Casimir bounds for Cu₈ as a cubane with a dangling site on each vertex

All 8 sites are Cu²⁺ (s = 1/2). H = Σ J Sᵢ·Sⱼ over 10 bonds (model values, cm⁻¹):
J = 20 on 1–2, 1–3, 1–4, 2–3, 2–4, 3–4
J = −20 on 1–5, 2–6, 3–7, 4–8
Bound E₀, the lowest of its 256 energies, by splitting H into solvable pieces.

Bounds are rounded outwards (lower ones down, upper ones up). Gaps, the slack and its shares come from the printed numbers.

If H is a sum of pieces, E₀ is at least the sum of their lowest eigenvalues. S(A) sums the spins on the sites A, so S(A)² = Σ s(s+1) + 2Σ Sᵢ·Sⱼ. Two such spins of sizes a and b, coupled to c (written a ⊗ b → c), have S(A)·S(B) = [c(c+1) − a(a+1) − b(b+1)]/2. Images are under the 24 symmetries generated by (3 4)(7 8), (1 2)(5 6) and (2 3)(6 7).

Minimizing each bond, E₀ ≥ −6×20×(1/2)×(1/2 + 1) − 4×20×(1/2)×(1/2) = −110. That would need S₁·S(2,3,4) = −3×0.75 = −2.25, below its minimum −1.25.

A star is a site with some of its neighbours. A linear program shares the couplings among stars:
  10 S₁·S(2,3,4) ≥ −10×(1/2)×(3/2 + 1) = −12.5; likewise S₂·S(1,3,4), S₃·S(1,2,4) and S₄·S(1,2,3)
  −20 S₁·S₅ ≥ −20×(1/2)×(1/2) = −5; likewise S₂·S₆, S₃·S₇ and S₄·S₈
Pairs in several pieces get their full J: 2×10 = 20 on 1–2 (and pairs equivalent by symmetry). So E₀ ≥ −4×12.5 − 4×5 = −70. No weights do better: ⟨Sᵢ·Sⱼ⟩ = −5/12 on 1–2, 1–3, 1–4, 2–3, 2–4, 3–4; 0.25 on 1–5, 2–6, 3–7, 4–8 obeys all such inequalities at this energy. But it makes S(1,2,3,4)² = 3 + 2×(−6×5/12) = −2, below its minimum 0.

Adding triangles and tetrahedra:
  10 S(1,2,3,4)² ≥ 0
  −20 S₁·S₅ ≥ −20×(1/2)×(1/2) = −5; likewise S₂·S₆, S₃·S₇ and S₄·S₈
Subtract the squares' s(s+1) terms, 40×0.75 = 30. So E₀ ≥ −4×5 − 30 = −50. Bicliques such as S(1,2)·S(3,4) gain nothing.

Any state's mean energy bounds E₀ from above. A collinear state with 2, 3, 6, 7 down frustrates 1–4, 2–3 and gives −8×5 + 2×5 = −30. In a coupled state Sᵢ acts as gᵢS(A) (projection theorem), with g = 1 at first. Joining A to B adds the energy K times the product S(A)·S(B), where K = Σ J gᵢgⱼ over the bonds between them:
  Align S(1,4,5,8) to 2: g = 1/4, inner bonds 20×0.25 − 2×20×0.25 = −5.
  Align S(2,3,6,7) to 2: g = 1/4, inner bonds 20×0.25 − 2×20×0.25 = −5.
  S(1,4,5,8) with S(2,3,6,7), 2 ⊗ 2 → 0: product (0 − 6 − 6)/2 = −6, K = 4×20×(1/4)×(1/4) = 5, energy −30.
So E₀ ≤ −2×5 − 30 = −40, with S = 0.

method | certified E₀ | relative gap to −43.609
10 bonds | ≥ −110.000 | 152%
+ 44 stars | ≥ −70.000 | 61%
+ 5 triangles and tetrahedra | ≥ −50.000 | 15%
+ 3 bicliques | ≥ −50.000 | 15%
+ mixtures of S(A)², S(B)², S(A)·S(B) (<0.1 s) | ≥ −50.000 | 15%
SDP, ⟨O†O⟩ ≥ 0 for O linear in the spins (4 moments, <0.1 s) | ≥ −90.001 | 106%
SDP, O quadratic (20 moments, <0.1 s) | ≥ −43.651 | 0.096%
collinear | ≤ −30.000 | 31%
coupled | ≤ −40.000 | 8.3%
diagonalization (blocks ≤ 28, <0.1 s) | −43.610 to −43.609 | 0

Uncertified ⟨Sᵢ·Sⱼ⟩, averaged over images, in the ground state (coupled state in brackets): −0.215 (−0.167) on 1–2, 0.223 (0.250) on 1–5. The last split's slack, −43.609 + 50 = 6.391, divides among its pieces by how far their means in that state (from unrounded correlations) exceed their minima:
piece | mean | minimum | share with images
10 S(1,2,3,4)² | 4.25 | 0 | 66%
−20 S₁·S₅ | −4.464 | −5 | 34%

Diagonalization finds S = 0 for the ground state. It puts other total spins, led by 1, above −41.229, so at least 2.38 cm⁻¹ higher.